Mean-field theory and entanglement in a compass model in a field on an open chain of five sites

Each site has a spin ½ with Pauli matrices X, Y, Z, and a string is a product of these. Is the lowest energy of a product of single-site states also a lower bound on the lowest eigenvalue E₀?
  H = X₁X₂ + Y₂Y₃ + Z₃Z₄ + X₄X₅ − 2Y₁ − 2Y₂ − 2Y₃ − 2Y₄ − 2Y₅

Bounds are rounded outwards (lower ones down, upper ones up). Percentages come from the rounded numbers as printed.

Such a product, with Bloch vectors (xᵢ, yᵢ, zᵢ), has the energy E = x₁x₂ + y₂y₃ + z₃z₄ + x₄x₅ − 2y₁ − 2y₂ − 2y₃ − 2y₄ − 2y₅. Each vector has length at most 1, so with one Lagrange multiplier for each site,
  L = 2(x₁² + y₁²) + (x₂² + y₂²) + (y₃² + z₃²) + 2(x₄² + y₄² + z₄²) + 2(x₅² + y₅²) ≤ 8,
and completing the squares gives
  2E + L + 10 = (x₁ + x₂)² + x₁² + 2(y₁ − 1)² + 2(y₄ − 1)² + 2(y₅ − 1)² + (z₃ + z₄)² + z₄² + (1/2)(2x₄ + x₅)² + (3/2)x₅² + (y₂ + y₃ − 2)².
So every product of single-site states, and every mixture of them, has E ≥ −(8 + 10)/2 = −9.

Now allow entanglement, and start from the state with Y₁ = Y₂ = Y₃ = Y₄ = Y₅ = 1. With c = cos θ and s = sin θ, U = exp(iθG/2) has U†PU = cP + i·sPG if P anticommutes with G. Apply U in turn for
  G = Z₁X₂, c₁ = 24/25, s₁ = −7/25
  G = X₃Z₄, c₂ = 24/25, s₂ = 7/25
  G = X₄Z₅, c₃ = 24/25, s₃ = −7/25
Only products of the fixed strings have nonzero means in the starting state, so ⟨X₁X₂⟩ = s₁ = −7/25, ⟨Y₂Y₃⟩ = c₁c₂ = 576/625, ⟨Z₃Z₄⟩ = −s₂c₃ = −168/625, ⟨X₄X₅⟩ = s₃ = −7/25, ⟨Y₁⟩ = ⟨Y₂⟩ = c₁ = 24/25, ⟨Y₃⟩ = c₂ = 24/25, ⟨Y₄⟩ = c₂c₃ = 576/625, ⟨Y₅⟩ = c₃ = 24/25. This gives ⟨H⟩ = −7/25 + 576/625 − 168/625 − 7/25 − 2·(24/25) − 2·(24/25) − 2·(24/25) − 2·(576/625) − 2·(24/25) = −9.4304. That is 4.8% deeper than the bound on products. So mean-field theory gives no lower bound, and every ground state is entangled.

On any set of mutually anticommuting strings P, Σ⟨P⟩² ≤ 1, because the operator Σ⟨P⟩P has the mean Σ⟨P⟩² and squares to that same number. These inequalities can be added with weights. The weighted sets
  2 × {X₁X₂, Y₁}
  2 × {X₁X₂, Y₂}
  1 × {X₁X₂, Y₂Y₃}
  2 × {Z₃Z₄, Y₃}
  2 × {Z₃Z₄, X₄X₅, Y₄}
  2 × {X₄X₅, Y₅}
add up to 5⟨X₁X₂⟩² + ⟨Y₂Y₃⟩² + 4⟨Z₃Z₄⟩² + 4⟨X₄X₅⟩² + 2⟨Y₁⟩² + 2⟨Y₂⟩² + 2⟨Y₃⟩² + 2⟨Y₄⟩² + 2⟨Y₅⟩² ≤ 11. By Cauchy–Schwarz, with each squared coupling divided by its coefficient in that sum,
  ⟨H⟩² ≤ 11·(1/5 + 1 + 1/4 + 1/4 + 4/2 + 4/2 + 4/2 + 4/2 + 4/2) = 1287/10,
so all states have ⟨H⟩ ≥ −11.3447.

Hence −11.3447 ≤ E₀ ≤ −9.4304, a gap of 20% of the trial energy's depth below the spectrum's mean (at 0). Numerically (uncertified) E₀ ≈ −9.4406, so the lower bound has over 99% of the slack.